Casimir bounds for Mn₈ as a cubane with a dangling site on each vertex

Sites 1, 2, 3, 4 are Mn³⁺ (s = 2); sites 5, 6, 7, 8 are Mn⁴⁺ (s = 3/2). H = Σ J Sᵢ·Sⱼ over 10 bonds (model values, cm⁻¹):
J = 40 on 1–5, 2–6, 3–7, 4–8
J = 20 on 1–2, 1–3, 1–4, 2–3, 2–4, 3–4
Bound E₀, the lowest of its 160,000 energies, by splitting H into solvable pieces.

Bounds are rounded outwards (lower ones down, upper ones up). Gaps, the slack and its shares come from the printed numbers.

If H is a sum of pieces, E₀ is at least the sum of their lowest eigenvalues. S(A) sums the spins on the sites A, so S(A)² = Σ s(s+1) + 2Σ Sᵢ·Sⱼ. Two such spins of sizes a and b, coupled to c (written a ⊗ b → c), have S(A)·S(B) = [c(c+1) − a(a+1) − b(b+1)]/2. Images are under the 24 symmetries generated by (3 4)(7 8), (1 2)(5 6) and (2 3)(6 7).

Minimizing each bond, E₀ ≥ −6×20×2×(2 + 1) − 4×40×(3/2)×(2 + 1) = −1440. That would need S₁·S(2,3,4,5) = −3×6 − 4.5 = −22.5, below its minimum −17.

A star is a site with some of its neighbours. A linear program shares the couplings among stars:
  10 S₁·S(2,3,4,5) ≥ −10×2×(15/2 + 1) = −170; likewise S₂·S(1,3,4,6), S₃·S(1,2,4,7) and S₄·S(1,2,3,8)
  30 S₁·S₅ ≥ −30×(3/2)×(2 + 1) = −135; likewise S₂·S₆, S₃·S₇ and S₄·S₈
Pairs in several pieces get their full J: 2×10 = 20 on 1–2; 30 + 10 = 40 on 1–5 (and pairs equivalent by symmetry). So E₀ ≥ −4×170 − 4×135 = −1220. No weights do better: ⟨Sᵢ·Sⱼ⟩ = −25/6 on 1–2, 1–3, 1–4, 2–3, 2–4, 3–4; −4.5 on 1–5, 2–6, 3–7, 4–8 obeys all such inequalities at this energy. But it makes S(1,2,3,4)² = 24 + 2×(−6×25/6) = −26, below its minimum 0.

Adding triangles and tetrahedra:
  10 S(1,2,3,4)² ≥ 0
  40 S₁·S₅ ≥ −40×(3/2)×(2 + 1) = −180; likewise S₂·S₆, S₃·S₇ and S₄·S₈
Subtract the squares' s(s+1) terms, 40×6 = 240. So E₀ ≥ −4×180 − 240 = −960. Bicliques such as S(1,2)·S(3,4) gain nothing.

S(A)², S(B)² and S(A)·S(B) commute, so mixed pieces are solvable too, bonded or not:
  −(20/3) S₅·S(2,3,4,6,7,8) + (10/3) S(2,3,4,6,7,8)² is least at 3/2 ⊗ 3/2 → 3: −(20/3)×(9/4) + (10/3)×(15/4) = −5/2 [4 images]
  −(20/3) S₅·S(2,3,4) + (5/3) S(2,3,4)² is least at 3/2 ⊗ 3 → 9/2: −(20/3)×(9/2) + (5/3)×12 = −10 [4 images]
  20 S₁·S₅ ≥ −20×(3/2)×(2 + 1) = −90; likewise S₂·S₆, S₃·S₇ and S₄·S₈
Pairs in several pieces get their full J: 2×20/3 + 2×10/3 = 20 on 1–2; 20 + 3×20/3 = 40 on 1–5; 2×20/3 − 2×20/3 = 0 on 1–6, 5–6 (and pairs equivalent by symmetry). Subtract the squares' s(s+1) terms, 40×(15/4) + 60×6 = 510. So E₀ ≥ −4×5/2 − 4×10 − 4×90 − 510 = −920.

Any state's mean energy bounds E₀ from above. A collinear state with 3, 4, 5, 6 down frustrates 1–2, 3–4 and gives −4×120 − 4×80 + 2×80 = −640. In a coupled state Sᵢ acts as gᵢS(A) (projection theorem), with g = 1 at first. Joining A to B adds the energy K times the product S(A)·S(B), where K = Σ J gᵢgⱼ over the bonds between them:
  S₄ with S₈, 2 ⊗ 3/2 → 1/2: product (0.75 − 6 − 3.75)/2 = −4.5, K = 40, energy −180; g scales by (6 − 4.5)/0.75 = 2 and −1.
  S₁ with S₅, 2 ⊗ 3/2 → 1/2: product (0.75 − 6 − 3.75)/2 = −4.5, K = 40, energy −180; g scales by (6 − 4.5)/0.75 = 2 and −1.
  S(4,8) with S₇, 1/2 ⊗ 3/2 → 2: product (6 − 0.75 − 3.75)/2 = 0.75, K = 0, energy 0; g scales by (0.75 + 0.75)/6 = 1/4 and 3/4.
  S₃ with S(4,7,8), 2 ⊗ 2 → 0: product (0 − 6 − 6)/2 = −6, K = 20×(1/2) + 40×(3/4) = 40, energy −240.
  S(1,5) with S₆, 1/2 ⊗ 3/2 → 2: product (6 − 0.75 − 3.75)/2 = 0.75, K = 0, energy 0; g scales by (0.75 + 0.75)/6 = 1/4 and 3/4.
  S(1,5,6) with S₂, 2 ⊗ 2 → 0: product (0 − 6 − 6)/2 = −6, K = 20×(1/2) + 40×(3/4) = 40, energy −240.
So E₀ ≤ −2×180 − 2×240 = −840, with S = 0.

method | certified E₀ | relative gap to −877.94
10 bonds | ≥ −1440.00 | 64%
+ 44 stars | ≥ −1220.00 | 39%
+ 5 triangles and tetrahedra | ≥ −960.00 | 9.3%
+ 3 bicliques | ≥ −960.00 | 9.3%
12 pieces as above | ≥ −920.00 | 4.8%
SDP, ⟨O†O⟩ ≥ 0 for O linear in the spins (4 moments, <0.1 s) | ≥ −998.95 | 14%
SDP, O quadratic (36 moments, <0.1 s) | ≥ −882.07 | 0.47%
collinear | ≤ −640.00 | 27%
coupled | ≤ −840.00 | 4.3%
matrix-product state (41 multiplets kept, S = 0, 0.7 s) | ≤ −877.94 | 0

Uncertified ⟨Sᵢ·Sⱼ⟩, averaged over images, in the matrix-product state (coupled state in brackets): −1.49 (−1.00) on 1–2, −4.37 (−4.50) on 1–5. The last split's slack, −877.94 + 920 = 42.06, divides among its pieces by how far their means in that state (from unrounded correlations) exceed their minima:
piece | mean | minimum | share with images
−(20/3) S₅·S(2,3,4) + (5/3) S(2,3,4)² | −3.93 | −10 | 58%
20 S₁·S₅ | −87.33 | −90 | 25%
−(20/3) S₅·S(2,3,4,6,7,8) + (10/3) S(2,3,4,6,7,8)² | −0.72 | −2.5 | 17%